Ground-state phase diagram of the Ising model on the simple cubic lattice

The infinite simple cubic lattice consists of the integer points (x, y, z), with metric R² = x² + y² + z². Each site has a spin σ = ±1, and H = Σ J σᵢσⱼ + Σ Y σᵢσⱼσₖσₗ, counting each pair once, with couplings labelled by symmetry class. Y acts on every image of the square (0,0,0), (1,0,0), (0,1,0), (1,1,0) (3 per site).

class | R² | example | pairs per site
1 | 1 | (0,0,0) to (1,0,0) | 3
3 | 3 | (0,0,0) to (1,1,1) | 4

Bound the ground-state energy per site, E₀, for all real J₁, J₃ and Y.

With spatial averages C = ⟨σᵢσⱼ⟩ and U = ⟨σᵢσⱼσₖσₗ⟩, the energy per site is E = 3J₁C₁ + 4J₃C₃ + 3YU. An inequality that holds in every state of a small cluster can be averaged over all the cluster's symmetry images. That makes it a linear constraint on these moments in any configuration, periodic or not. Below, a, b, c, … are the values on a cluster's sites, in order, and brackets give the classes of their pairs.

On the square a (0,0,0), b (1,0,0), c (0,1,0), d (1,1,0), add these lines, whose means follow the arrows:
  −(ab + ac + bd + cd) → −4C₁
  2abcd → 2U
Over 2⁴ states the least sum is −2, so L₁ = 1 − 2C₁ + U ≥ 0.
On the sites of L₁, add:
  ab + ac + bd + cd → 4C₁
  2abcd → 2U
Over 2⁴ states the least sum is −2, so L₂ = 1 + 2C₁ + U ≥ 0.
On the 5-site cluster a (0,0,0), b (1,0,0), c (0,1,0), d (1,1,0), e (0,0,1), add:
  −(ab + ac + bd + cd) − 2ae → −6C₁
  2de → 2C₃
  bc − ad → 0, in a further class 2, with R² = 2
  abcd → U
Over 2⁵ states the least sum is −3, so L₃ = 3 − 6C₁ + 2C₃ + U ≥ 0.
On the sites of L₃, add:
  2ae + ab + ac + bd + cd → 6C₁
  −2de → −2C₃
  bc − ad → 0, in class 2
  abcd → U
Over 2⁵ states the least sum is −3, so L₄ = 3 + 6C₁ − 2C₃ + U ≥ 0.

These, with the obvious 1 + C₃ ≥ 0, 1 − C₃ ≥ 0 and 1 − U ≥ 0, enclose a polytope with 6 vertices. As E is linear, its least value at a vertex bounds E₀ from below.

vertex | k with Lₖ = 0 | C₁ | C₃ | U | E
I | 1, 3 | 1 | 1 | 1 | 3J₁ + 4J₃ + 3Y
II | 3 | 1/3 | −1 | 1 | J₁ − 4J₃ + 3Y
III | 4 | −1/3 | 1 | 1 | 4J₃ + 3Y − J₁
IV | 2, 4 | −1 | −1 | 1 | 3Y − 3J₁ − 4J₃
V | 1, 2, 4 | 0 | 1 | −1 | 4J₃ − 3Y
VI | 1, 2, 3 | 0 | −1 | −1 | −4J₃ − 3Y

Periodic structures realize these:
I: σ = +1 everywhere.
II: σ = −1 only where z ≡ 0 mod 2 (2-site cell).
III: σ = −1 only where y + z ≡ 0 mod 2 (2-site cell).
IV: σ = −1 only where x + y + z ≡ 0 mod 2 (2-site cell, rock-salt order).
V: σ = −1 only at (0,0,0), with periods (1,1,1), (1,−1,1), (−1,1,1) (4-site cell).
VI: σ = −1 only at (0,0,0), (1,0,0), (0,1,0), (0,0,1), with periods (2,0,0), (0,2,0), (0,0,2) (8-site cell).

As all 6 are realized, the bound is always exact. A realized vertex is a ground state wherever no adjacent vertex (in brackets) is lower:
I: J₁ + 4J₃ ≤ 0 (II), J₁ ≤ 0 (III), J₁ + 2Y ≤ 0 (V), 3J₁ + 8J₃ + 6Y ≤ 0 (VI).
II: J₁ + 4J₃ ≥ 0 (I), J₁ ≤ 0 (IV), J₁ + 6Y ≤ 0 (VI).
III: J₁ ≥ 0 (I), J₁ + 4J₃ ≤ 0 (IV), J₁ ≥ 6Y (V).
IV: J₁ ≥ 0 (II), J₁ + 4J₃ ≥ 0 (III), 3J₁ + 8J₃ ≥ 6Y (V), J₁ ≥ 2Y (VI).
V: J₁ + 2Y ≥ 0 (I), 6Y ≥ J₁ (III), 6Y ≥ 3J₁ + 8J₃ (IV), J₃ ≤ 0 (VI).
VI: 3J₁ + 8J₃ + 6Y ≥ 0 (I), J₁ + 6Y ≥ 0 (II), 2Y ≥ J₁ (IV), J₃ ≥ 0 (V).

The last table starts from the box in which each moment has its own range, and admits the Lₖ by cluster size. It counts the region's vertices and those that a structure realizes. The searches whose results were kept took 0.9 s.

inequalities | vertices | realized | relative volume
none | 8 | 2 | 2.57
up to 4 sites | 6 | 4 | 1.29
up to 5 sites | 6 | 6 | 1.00